Weighted clusters for the spin-1/2 XXZ model in a field on the deltoidal trihexagonal lattice with the diagonals of its squares, J = (1, 1, 1, 1), Δ = 3, h = 4

Spins 1/2 sit on the infinite deltoidal trihexagonal lattice with the diagonals of its squares. Its 2D cell has six sites (A, B1 to B3, C1, C2), and B1(−1,1) is B1 shifted by (−1,1) cells. Each cell's 24 bonds form four symmetry classes:
class 1, J₁ = 1: A–B1, A–B1(−1,1), A–B2, A–B2(−1,0), A–B3, A–B3(0,1) (making a connected net)
class 2, J₂ = 1: B1–C1, B1–C2, B2–C1, B2–C2(0,1), B3–C1(−1,0), B3–C2 (making a connected net)
class 3, J₃ = 1: B1–B2, B1–B2(0,−1), B1–B3, B1–B3(1,0), B2–B3(1,0), B2–B3(0,1) (diagonals, making a connected net)
class 4, J₄ = 1: A–C1, A–C1(−1,0), A–C1(−1,1), A–C2, A–C2(0,1), A–C2(−1,1) (diagonals, making a connected net)
H = Σ J (SˣᵢSˣⱼ + SʸᵢSʸⱼ + Δ SᶻᵢSᶻⱼ) − h Σ Sᶻᵢ counts each bond once, with Δ = 3, h = 4 and ħ = 1. Bound the ground-state energy per site, e.

Bounds are rounded outwards (lower ones down, upper ones up), and the levels in the term-by-term sum down. Gaps and percentages come from the printed numbers.

Let t₁, t₂, t₃, t₄ be the means of ⟨SˣSˣ + SʸSʸ⟩ over each class, z₁, z₂, z₃, z₄ those of ⟨SᶻSᶻ⟩ over each class and m(A), m(B), m(C) those of ⟨Sᶻ⟩ over each letter's sites. Then e = t₁ + t₂ + t₃ + t₄ + 3z₁ + 3z₂ + 3z₃ + 3z₄ − (2/3)m(A) − 2m(B) − (4/3)m(C). Let each bond take the field (1/3)|J| from an A site, 0.5 |J| from a B site and (2/3)|J| from a C site. One bond splits by its total Sᶻ, with levels −0.75 ± √(0.5² + (1/12)²), 1/3, 7/6 in class 1; −0.75 ± √(0.5² + (1/12)²), 1/6, 4/3 in class 2; −1.25, −0.25, 0.25, 1.25 in class 3; −0.75 ± √(5/18), 0.25, 1.25 in class 4. Term by term, e ≥ −2 × 1.2569 − 1.25 − 1.2771 = −5.0409.

Any state bounds e from above. These repeat a unit along the given cell vectors, perhaps with commuting or disjoint gates on top, so that interval arithmetic can evaluate them on the infinite lattice.
optimized unit | repeated by | e ≤
six unentangled spins | (1,0) (0,1) | −1.6666
six spins with 24 commuting gates exp(−iθSᶻSᶻ), one a bond, in local axes | (1,0) (0,1) | −1.7447
one 12-site cluster | (1,0) (1,−2) | −1.7220
one 16-site and two 1-site clusters joined by three 4-site and one 2-site gate | (1,1) (1,−2) | −1.7418

For Anderson's cluster bound, spread one cell's total couplings, 6 for t₁, 6 for t₂, 6 for t₃, 6 for t₄, 18 for z₁, 18 for z₂, 18 for z₃, 18 for z₄, −4 for m(A), −12 for m(B) and −8 for m(C), over the matching terms in a cluster, to make an operator W. Averaged over its symmetry copies, ⟨W⟩ = 6e in the ground state, so e ≥ λ/6 for its lowest eigenvalue λ. The weights can be tuned, and other terms added with weights that cancel over equivalent places, since neither changes that average. These are six of 50 clusters tried with tuned weights, each the best trade-off of bound and simplicity in its size range, except V, picked as a weaker contrast:
I, C1 with five of its six neighbours: C1, B1, B2, B3(1,0), A, A(1,−1)
II, a tetrahedron with four of its twelve neighbours: B1, B2, C1, B3(1,0), A(1,0), A(1,−1), B1(1,0), B2(1,−1)
III, C1 with its six neighbours and three further sites: C1, B1, A(1,0), B2, B3(1,0), A, A(1,−1), C2, B3, B2(0,−1)
IV, a class-2 bond with its eight neighbours and two further sites: B1, C1, C2, A(1,0), B2, B3(1,0), A, A(1,−1), B3, B2(0,−1), B3(0,1), B2(1,−1)
V, a class-3 triangle with six of its 13 neighbours and three further sites: B1, B2, B3(1,0), A, A(1,0), A(1,−1), C2, C2(1,0), C2(0,1), A(0,1), A(0,−1), A(2,−1)
VI, a class-2 bond with its eight neighbours and four further sites: B1, C1, C2, A(1,0), B2, B3(1,0), A, A(1,−1), B3, B2(0,−1), B3(0,1), B2(1,−1), B1(1,0), B1(0,1)

The table has certified lower bounds on e, with the number of free weights in brackets. The gap is from a row's best bound to the best trial state's energy, relative to that energy's magnitude, 1.7447.
cluster | sites | bonds by class | equal weights | tuned weights | added pair terms | added three-site terms | gap | seconds
I | 6 | 4+3+3+2 | −2.0769 | −1.9410 (7) | none free | −1.9236 (21) | 10% | 0.2
II | 8 | 6+3+6+2 | −2.0992 | −1.8682 (14) | −1.8673 (16) | −1.8522 (61) | 6.2% | 1
III | 10 | 8+6+6+5 | −2.1713 | −1.8273 (26) | −1.8262 (34) | −1.8186 (162) | 4.2% | 27
IV | 12 | 10+6+8+5 | −2.1068 | −1.8160 (31) | −1.8135 (49) | not run | 3.9% | 14
V | 12 | 6+3+3+9 | −1.9500 | −1.9327 (3) | −1.9315 (7) | −1.9266 (20) | 10% | 4
VI | 14 | 12+6+12+5 | −2.0374 | −1.7978 (38) | −1.7966 (74) | not run | 3.0% | 72
On VI, tuned weights close 82% of the gap from −2.0374 and added pair terms 0.41%. The 10 sites of III beat the 12 of V by 0.108.

Number the sites of I from 1 to 6. Each row's terms share its weight evenly.
for | terms | equal weight | mean in a ground state of that W | tuned weight
t₁ | 2–5, 2–6 | 3 | −0.124 | 3.35
t₁ | 3–5, 4–6 | 3 | −0.056 | 2.65
t₂ | 1–2 | 2 | 0.036 | 2.68
t₂ | 1–3, 1–4 | 4 | −0.004 | 3.32
t₃ | 2–3, 2–4 | 4 | −0.006 | 4.21
t₃ | 3–4 | 2 | −0.487 | 1.79
t₄ | 1–5, 1–6 | 6 | −0.139 | 6
z₁ | 2–5, 2–6 | 9 | −0.229 | 12.86
z₁ | 3–5, 4–6 | 9 | −0.010 | 5.14
z₂ | 1–2 | 6 | 0.214 | 10.58
z₂ | 1–3, 1–4 | 12 | −0.004 | 7.42
z₃ | 2–3, 2–4 | 12 | −0.004 | 16.48
z₃ | 3–4 | 6 | −0.243 | 1.52
z₄ | 1–5, 1–6 | 18 | −0.229 | 18
m(A) | 5, 6 | −4 | −0.453 | −4
m(B) | 2 | −4 | 0.463 | −5.08
m(B) | 3, 4 | −8 | −0.007 | −6.92
m(C) | 1 | −8 | 0.456 | −8
Equal weights let m(B) be −0.007 on site 3 but 0.463 on the equivalent site 2. Tuning gives these two terms the weights −3.5 and −5.1, and both means become 0.157 in a mixture of the tuned W's lowest states. For total Sᶻ = −2, −1, 0, 1, 2, W's lowest levels are 2.9779, −11.2503, −11.6475, −11.6450, −9.3915, and no other sector goes below the least of them. With these rounded weights, interval Cholesky factorization proves W ≥ −11.6475, so e ≥ −1.9413. The table's −1.9410 comes from a separate certificate, with the weights tuned to seven decimals.

The best lower bound is the table's entry for VI with added pair terms, whose certificate isn't printed. So −1.7966 ≤ e ≤ −1.7447, which is 0.0781 to 0.1300 below the unentangled state's −1.6666.
uncertified mean | optimum of cluster VI | best trial state | difference × coefficient in e
t₁ | −0.0391 | −0.0221 | 0.0170
t₂ | −0.0057 | −0.0107 | −0.0050
t₃ | −0.1019 | −0.0631 | 0.0388
t₄ | −0.0729 | −0.0362 | 0.0367
z₁ | −0.0859 | −0.0815 | 0.0132
z₂ | 0.0817 | 0.0811 | −0.0018
z₃ | −0.0647 | −0.0744 | −0.0291
z₄ | −0.2342 | −0.2409 | −0.0201
m(A) | −0.4749 | −0.4856 | 0.0071
m(B) | 0.1719 | 0.1658 | 0.0122
m(C) | 0.4804 | 0.4934 | −0.0173
The last column adds up to 0.0517, which differs from cluster VI's gap of 0.0519 owing to rounding.

Retuning cluster IV, without added terms, at other values of h gives these bounds, beside some of its uncertified means:
h | e ≥ | m(A) | m(B) | m(C)
1 | −1.3531 | −0.43 | 0.09 | 0.42
2 | −1.4896 | −0.46 | 0.15 | 0.46
3 | −1.6488 | −0.47 | 0.17 | 0.47
5 | −1.9937 | −0.47 | 0.20 | 0.48
6 | −2.1861 | −0.47 | 0.23 | 0.49
8 | −2.7276 | −0.47 | 0.49 | 0.49
Used as a trial state at another h, the original ground state has energy e + (−(1/6)m(A) − 0.5 m(B) − (1/3)m(C))(h − 4), which can't be below that row's bound. Since e ≤ −1.7447, h = 6 gives (1/6)m(A) + 0.5 m(B) + (1/3)m(C) ≤ (−2.1861 + 1.7447)/(−2) ≤ 0.221 and h = 1 gives (1/6)m(A) + 0.5 m(B) + (1/3)m(C) ≥ (−1.3531 + 1.7447)/3 ≥ 0.130.